The hyperfine ground state of a colour centre with 18 nuclei

A spin 1, S₁, has H = Σ A S₁·I (model values, MHz) with 1 × ¹⁴N (I = 1, A = 24), 1 × ¹³C (I = 1/2, A = 15), 1 × ¹³C (I = 1/2, A = 12), 3 × ¹³C (I = 1/2, A = 10), 1 × ¹³C (I = 1/2, A = 6), 3 × ¹³C (I = 1/2, A = 5), 6 × ¹³C (I = 1/2, A = 3) and 2 × ¹³C (I = 1/2, A = 2). Bound the lowest energy E₀.

Bounds are rounded outwards (lower ones down, upper ones up), term by term in the sums for δ. Errors come from the printed bounds.

E₀ is at least the sum of the minima of H's parts, and for spins a ≤ b a dot product lies between −a(b+1) and ab. Nucleus by nucleus, E₀ ≥ −24×1×(1 + 1) − 15×(1/2)×(1 + 1) − 12×(1/2)×(1 + 1) − 3×10×(1/2)×(1 + 1) − 6×(1/2)×(1 + 1) − 3×5×(1/2)×(1 + 1) − 6×3×(1/2)×(1 + 1) − 2×2×(1/2)×(1 + 1) = −148.

Call the groups' total spins S₂ to S₉. A star of bonds has no sign problem, so by Perron–Frobenius the ground state has each at its largest size, K = 1 for S₂, 1/2 for S₃, 1/2 for S₄, 3×1/2 = 3/2 for S₅, 1/2 for S₆, 3×1/2 = 3/2 for S₇, 6×1/2 = 3 for S₈ and 2×1/2 = 1 for S₉. Lieb–Mattis gives its total spin, S = |1 + 1/2 + 1/2 + 3/2 + 1/2 + 3/2 + 3 + 1 − 1| = 17/2. The collinear state gives E₀ ≤ −1×(24×1 + 15×1/2 + 12×1/2 + 10×3/2 + 6×1/2 + 5×3/2 + 3×3 + 2×1) = −74, and group by group E₀ ≥ −24×1×(1 + 1) − 15×(1/2)×(1 + 1) − 12×(1/2)×(1 + 1) − 10×1×(3/2 + 1) − 6×(1/2)×(1 + 1) − 5×1×(3/2 + 1) − 3×1×(3 + 1) − 2×1×(1 + 1) = −134.5.

Slice the couplings into nested layers, each with one coupling to a sum of spins S(…):
  9 S₁·S₂ ≥ −9×1×(1 + 1) = −18
  3 S₁·S(2,3) ≥ −3×1×(3/2 + 1) = −7.5
  2 S₁·S(2,3,4) ≥ −2×1×(2 + 1) = −6
  4 S₁·S(2,3,4,5) ≥ −4×1×(7/2 + 1) = −18
  S₁·S(2…6) ≥ −1×1×(4 + 1) = −5
  2 S₁·S(2…7) ≥ −2×1×(11/2 + 1) = −13
  S₁·S(2…8) ≥ −1×1×(17/2 + 1) = −9.5
  2 S₁·S(2…9) ≥ −2×1×(19/2 + 1) = −21
So E₀ ≥ −98.

Split S₁ into 2 spins 1/2, and minimize each alone. For spin 1/2 and A > 0 the ground state has every group up and the central spin down, mixed with single flip-flops. Its energy is −ΣAK/2 − δ, where the secular equation reads δ = Σ A²K/(2ΣAK + 2δ − A). Here 2ΣAK = 148 and A²K = 24²×1 = 576, 15²×1/2 = 112.5, 12²×1/2 = 72, 10²×3/2 = 150, 6²×1/2 = 18, 5²×3/2 = 37.5, 3²×3 = 27, 2²×1 = 4. The right side falls with δ, so upper and lower bounds alternate, starting from half the largest A:
  δ ≤ 12 gives δ ≥ 576/148 + 112.5/157 + 72/160 + 150/162 + 18/166 + 37.5/167 + 27/169 + 4/170 ≥ 3.891 + 0.716 + 0.45 + 0.925 + 0.108 + 0.224 + 0.159 + 0.023 = 6.496
  δ ≥ 6.496 gives δ ≤ 576/136.992 + 112.5/145.992 + 72/148.992 + 150/150.992 + 18/154.992 + 37.5/155.992 + 27/157.992 + 4/158.992 ≤ 4.205 + 0.771 + 0.484 + 0.994 + 0.117 + 0.241 + 0.171 + 0.026 = 7.009
  δ ≤ 7.009 gives δ ≥ 576/138.018 + 112.5/147.018 + 72/150.018 + 150/152.018 + 18/156.018 + 37.5/157.018 + 27/159.018 + 4/160.018 ≥ 4.1733 + 0.7652 + 0.4799 + 0.9867 + 0.1153 + 0.2388 + 0.1697 + 0.0249 = 6.9538
  δ ≥ 6.9538 gives δ ≤ 576/137.9076 + 112.5/146.9076 + 72/149.9076 + 150/151.9076 + 18/155.9076 + 37.5/156.9076 + 27/158.9076 + 4/159.9076 ≤ 4.1768 + 0.7658 + 0.4803 + 0.9875 + 0.1155 + 0.239 + 0.17 + 0.0251 = 6.96
So E₀ ≥ −2×(148/4 + 6.96) = −87.92.

From above, couple spins of sizes a and b to c (a ⊗ b → c), step by step. In a coupled state Sᵢ acts as gᵢS(X) (projection theorem), with g = 1 at first. Joining X to Y adds the energy G times the product S(X)·S(Y), where G = Σ A gᵢgⱼ over the bonds between them:
  Align S(2…7) to 11/2: g = 1/11 for spin 1/2, 2/11 for spin 1 and 3/11 for spin 3/2.
  Align S(8,9) to 4: g = 1/4 for spin 1 and 3/4 for spin 3.
  S₁ with S(2…7), 1 ⊗ 11/2 → 9/2: product (24.75 − 2 − 35.75)/2 = −6.5, G = 24×(2/11) + 15×(1/11) + 12×(1/11) + 10×(3/11) + 6×(1/11) + 5×(3/11) = 126/11, energy −819/11; g scales by (2 − 6.5)/24.75 = −2/11 and 13/11.
  S(1…7) with S(8,9), 9/2 ⊗ 4 → 17/2: product (80.75 − 24.75 − 20)/2 = 18, G = 3×(−2/11)×(3/4) + 2×(−2/11)×(1/4) = −0.5, energy −9.
So E₀ ≤ −819/11 − 9 = −918/11, with S = 17/2.

Diagonalizing 42 states certifies −87.368 ≤ E₀ ≤ −87.367 MHz. Measured from the upper end, and relative to the 13.367 that it gains below the collinear state, the errors are 454% for nuclei, 353% for groups, 80% for layers, 4.1% for δ and 29% for the coupled state. At total Sᶻ = 17/2, ⟨Sᶻ⟩ ≈ −0.820 for S₁, 0.899 for S₂, 0.479 for S₃, 0.486 for S₄, 1.472 for S₅, 0.497 for S₆, 1.493 for S₇, 2.995 for S₈ and 0.999 for S₉.